Energy bounds for the spin-½ Heisenberg chain with bonds from the substitution A → AAB, B → ABB

An infinite chain has spins Sₙ of length ½ (ħ = 1). A bond of type A adds 0.5 Sₙ·Sₙ₊₁ to H, and one of type B adds Sₙ·Sₙ₊₁. The letters are those of the infinite word that A → AAB, B → ABB generates. Bound the ground-state energy per site, e.

Bounds are rounded outwards (lower ones down, upper ones up). Gaps come from the printed bounds.

The word begins AABAABABBAABAABABBAABABB. The letter counts transform by [[2, 1], [1, 2]], with leading eigenvalue 3, so A and B have frequencies 1/2 and 1/2. Counting longer words in the substituted ones gives theirs likewise. Share each term equally among the windows of three spins that hold it. H is the sum of the windows' operators, so e is at least the mean of their lowest levels.

bonds | frequency | operator | lowest level
AA | 1/6 | 0.25 S₁·S₂ + 0.25 S₂·S₃ | −0.25
AB | 1/3 | 0.25 S₁·S₂ + 0.5 S₂·S₃ | −(3 + 2√3)/16 ≈ −0.4040
BA | 1/3 | 0.5 S₁·S₂ + 0.25 S₂·S₃ | −(3 + 2√3)/16 ≈ −0.4040
BB | 1/6 | 0.5 S₁·S₂ + 0.5 S₂·S₃ | −0.5

So e ≥ −0.3944.

On four spins equal shares give −0.4124. Shares may depend on the word, if they still add up along the chain. These optimized and rounded ones do better:

bonds | frequency | operator | lowest level
AAB | 1/6 | 0.05 S₁·S₂ + 0.3 S₂·S₃ + 0.2 S₃·S₄ | −(11 + 2√31)/80 ≈ −0.2767
ABA | 1/6 | 0.15 S₁·S₂ + 0.6 S₂·S₃ + 0.15 S₃·S₄ | −(9 + 6√3)/40 ≈ −0.4848
ABB | 1/6 | 0.15 S₁·S₂ + 0.5 S₂·S₃ + 0.3 S₃·S₄ | −(19 + 2√91)/80 ≈ −0.4760
BAA | 1/6 | 0.2 S₁·S₂ + 0.3 S₂·S₃ + 0.05 S₃·S₄ | −(11 + 2√31)/80 ≈ −0.2767
BAB | 1/6 | 0.2 S₁·S₂ + 0.2 S₂·S₃ + 0.2 S₃·S₄ | −(3 + 2√3)/20 ≈ −0.3232
BBA | 1/6 | 0.3 S₁·S₂ + 0.5 S₂·S₃ + 0.15 S₃·S₄ | −(19 + 2√91)/80 ≈ −0.4760

So e ≥ −0.3856.

On five spins equal shares give −0.3778. These optimized and rounded ones do better:

bonds | frequency | operator | lowest level
AABA | 1/6 | 0 | 0
ABAA | 1/18 | 0.35 S₁·S₂ + S₂·S₃ + 0.5 S₃·S₄ + 0.15 S₄·S₅ | −0.9661
ABAB | 1/9 | 0.35 S₁·S₂ + 0.95 S₂·S₃ + 0.35 S₃·S₄ + 0.15 S₄·S₅ | −0.8909
ABBA | 1/6 | 0.1 S₁·S₂ + 0.4 S₂·S₃ + 0.35 S₃·S₄ + 0.1 S₄·S₅ | −0.4504
BAAB | 1/6 | 0 | 0
BABB | 1/6 | 0.05 S₁·S₂ + 0.05 S₂·S₃ + 0.1 S₃·S₄ + 0.1 S₄·S₅ | −0.1452
BBAA | 1/9 | 0.35 S₁·S₂ + 0.55 S₂·S₃ + 0.4 S₃·S₄ + 0.15 S₄·S₅ | −0.6845
BBAB | 1/18 | 0.35 S₁·S₂ + 0.5 S₂·S₃ + 0.25 S₃·S₄ + 0.15 S₄·S₅ | −0.5921

So e ≥ −0.3609.

From above, cut the chain into blocks in symmetrized ground states, so that cut bonds average to zero. For example, open blocks have ground energies −0.375 for A, −0.750 for B, −1.161 for AAB, −1.000 for ABA, −1.286 for ABB and −1.526 for BAB. Optimized cuts give e ≤ −0.291 for blocks of up to 2 spins, −0.326 for 4, −0.335 for 6, −0.337 for 8, −0.340 for 10, −0.341 for 12 and −0.3425 for 14. With up to six, the main blocks are BBAAB (33% of the spins), BBABB (22%) and ABAAB (22%). After 6 substitutions A and B become blocks of 729 and 729 spins that tile the chain with the frequencies of A and B. On them, matrix-product states of bond dimension 16 have energies of at most −251.97 and −252.17, so the mean energy over the mean length gives e ≤ −0.3457.

In the optimized lower bounds below, each window may pass to the next any operator on their common spins, which can beat the shares printed above. A gap is the distance to −0.3457, as a fraction of |e| ≈ 0.3457.

spins | words | equal shares | gap | optimized | gap | time
3 | 4 | −0.3944 | 14% | −0.3944 | 14% | 0.09 s
4 | 6 | −0.4124 | 19% | −0.385 | 11% | 0.2 s
5 | 8 | −0.3778 | 9.3% | −0.3602 | 4.2% | 0.4 s
6 | 10 | −0.385 | 11% | −0.3601 | 4.2% | 0.7 s
7 | 12 | −0.370 | 7.0% | −0.3528 | 2.1% | 2 s
8 | 14 | −0.373 | 7.9% | −0.3514 | 1.6% | 8 s

Hence −0.3514 ≤ e ≤ −0.3457. The lower bound comes from the optimized windows of eight spins in this table, by a separate certificate that is not printed.